Replacing the long-range repulsion in a C₁₂H₁₂ hydrocarbon with one square by a short-range lower bound

The molecule is C₁₂H₁₂, with the SMILES C=CC(C=C)=C(C=C)C1=CC=C1. Its 12 carbons, numbered in that order, have one π orbital each, and the 12 bonds are 1–2–3–4–5, 6–7–8, 9–10–11–12, 3–6, 6–9 and 9–12. The Hamiltonian is H = −Σ tᵢⱼhᵢⱼ + U Σ nᵢ↑nᵢ↓ + Σ Vᵢⱼ(nᵢ − 1)(nⱼ − 1), where hᵢⱼ = Σσ (c†ᵢσ cⱼσ + h.c.) hops along a bond. The hopping tᵢⱼ is 2.6 eV on 1–2, 3–6, 4–5 and 7–8, 2.2 eV on 2–3, 3–4, 6–7 and 6–9, and 2.4 eV on the other bonds, with U = 11.13 eV. The geometry is idealized as flat, with bonds of 1.4 Å, regular rings, radial bonds from the rings and 120° angles in the chains; 1–2–3–6, 6–3–4–5, 2–3–6–7, 3–6–7–8 and 3–6–9–10 are trans. The last sum has each pair of atoms once. At r Å apart, Vᵢⱼ is the Mataga–Nishimoto form U/(1 + Ur/14.4) rounded to 0.01 eV, which at the shortest distances gives 5.35 eV at 1.40 Å, 4.40 eV at 1.98 Å and 3.87 eV at 2.425 Å.

E₀ is the lowest energy of this finite Pariser–Parr–Pople model with 12 π electrons. How much of the repulsion can a short-range model keep, while staying below it as an operator?

Bounds are rounded outwards (lower ones down, upper ones up), and the uniform repulsion W is rounded down. Errors come from the printed numbers.

Up to one-body terms the repulsion is ½Σᵢⱼ Vᵢⱼnᵢnⱼ, with Vᵢᵢ = U. Some of its rows are:
atom 1: 11.13, 5.35, 3.87, 3.52, 3.87, 2.88, 2.34, 1.95, 2.62, 2.10, 2.13, 2.69
atom 2: 5.35, 11.13, 5.35, 3.87, 3.52, 3.87, 2.88, 2.34, 3.52, 2.64, 2.64, 3.53
atom 3: 3.87, 5.35, 11.13, 5.35, 3.87, 5.35, 3.87, 2.88, 3.87, 2.83, 2.59, 3.28
atom 4: 3.52, 3.87, 5.35, 11.13, 5.35, 3.87, 3.52, 2.62, 2.88, 2.29, 2.09, 2.49
atom 5: 3.87, 3.52, 3.87, 5.35, 11.13, 2.88, 2.62, 2.09, 2.34, 1.92, 1.82, 2.16
atom 6: 2.88, 3.87, 5.35, 3.87, 2.88, 11.13, 5.35, 3.87, 5.35, 3.71, 3.08, 3.71

Put xᵢ = nᵢ − 1, so that Σxᵢ = 0; all eigenvalues below are on such neutral vectors. If V − W is positive semidefinite on them, dropping ½x·(V − W)x can only lower the energy. This is Onsager's argument, and it leaves the repulsion W and a one-body potential. The simpler model's ground state, tried in the full H, also gives an upper bound. A uniform on-site W can be as large as V's least eigenvalue, 4.501 eV, whose charge pattern is (0.07, −0.20, 0.45, −0.22, 0.07, −0.55, 0.27, −0.08, 0.46, −0.21, 0.15, −0.21). With W = 4.5 eV, the dropped term's mean in H's numerical ground state is spread over V's eigenvectors as follows.

eigenvalue v | ⟨x²⟩ along it | ½(v − 4.5)⟨x²⟩
4.501 | 0.5054 | 0.0003
4.776 | 0.4187 | 0.058
5.160 | 0.4373 | 0.144
5.386 | 0.4978 | 0.221
5.905 | 0.4153 | 0.292
6.499 | 0.2890 | 0.289
6.550 | 0.2678 | 0.274
8.526 | 0.1475 | 0.297
9.035 | 0.1101 | 0.250
12.058 | 0.0615 | 0.232
16.062 | 0.0416 | 0.240

A small semidefinite program then chooses, for each of three ranges, a W that is positive semidefinite on neutral vectors and makes that mean nearly least, and V − W ⪰ 0 is checked exactly after rounding. The longest-ranged W is not shown. The table has each entry where some W isn't 0.

atom or pair | V | W on-site | W up to one bond
1 | 11.13 | 5.86 | 6.97
2 | 11.13 | 4.78 | 6.42
3 | 11.13 | 4.20 | 6.14
4 | 11.13 | 4.62 | 6.74
5 | 11.13 | 5.95 | 7.24
6 | 11.13 | 4.55 | 5.94
7 | 11.13 | 4.02 | 6.67
8 | 11.13 | 6.61 | 7.06
9 | 11.13 | 4.11 | 5.39
10 | 11.13 | 4.96 | 6.19
11 | 11.13 | 4.83 | 7.16
12 | 11.13 | 4.89 | 6.21
1–2 | 5.35 | 0 | 1.37
2–3 | 5.35 | 0 | 1.00
3–4 | 5.35 | 0 | 0.91
3–6 | 5.35 | 0 | 0.81
4–5 | 5.35 | 0 | 1.70
6–7 | 5.35 | 0 | 0.83
6–9 | 5.35 | 0 | 0.67
7–8 | 5.35 | 0 | 1.50
9–10 | 5.35 | 0 | 0.47
9–12 | 5.35 | 0 | 0.31
10–11 | 5.35 | 0 | 1.07
11–12 | 5.35 | 0 | 1.12

Each interacting model's energy is certified by Barta's inequality in Lieb's cone of spin-reflection-positive states, in about 8.3 s. The best determinant found, which breaks spin symmetry with |n↑ − n↓| up to 0.71, gives −18.856 eV, which is 2.471 eV above the last row's upper bound. Errors are measured from that bound, as shares of this correlation energy.

W | largest eigenvalue of V − W | dropped term's mean in H's state | Σ⟨nᵢ↑nᵢ↓⟩ in the simpler model | E₀ ≥ | E₀ ≤ | lower bound's error
none (Hartree) | 16.06 | 9.479 | degenerate | −34.487 | – | 533%
uniform on-site | 11.56 | 2.297 | 1.89 | −23.930 | −20.953 | 105%
on-site | 11.07 | 1.647 | 1.80 | −23.190 | −21.062 | 75%
up to one bond | 7.79 | 0.781 | 1.70 | −22.162 | −21.267 | 34%
up to two bonds | 5.55 | 0.488 | 1.66 | −21.838 | −21.302 | 21%
all of V | 0.00 | 0.000 | 1.60 | −21.328 | −21.327 | –

Cutting V off in the fluctuations x, while keeping the one-body potential, isn't safe. Taking U alone or U and the bonds' Vᵢⱼ as W leaves least eigenvalues of −6.63 and −8.40 eV in V − W, and gives energies of about −14.921 and −21.523 eV, the first of which is above E₀.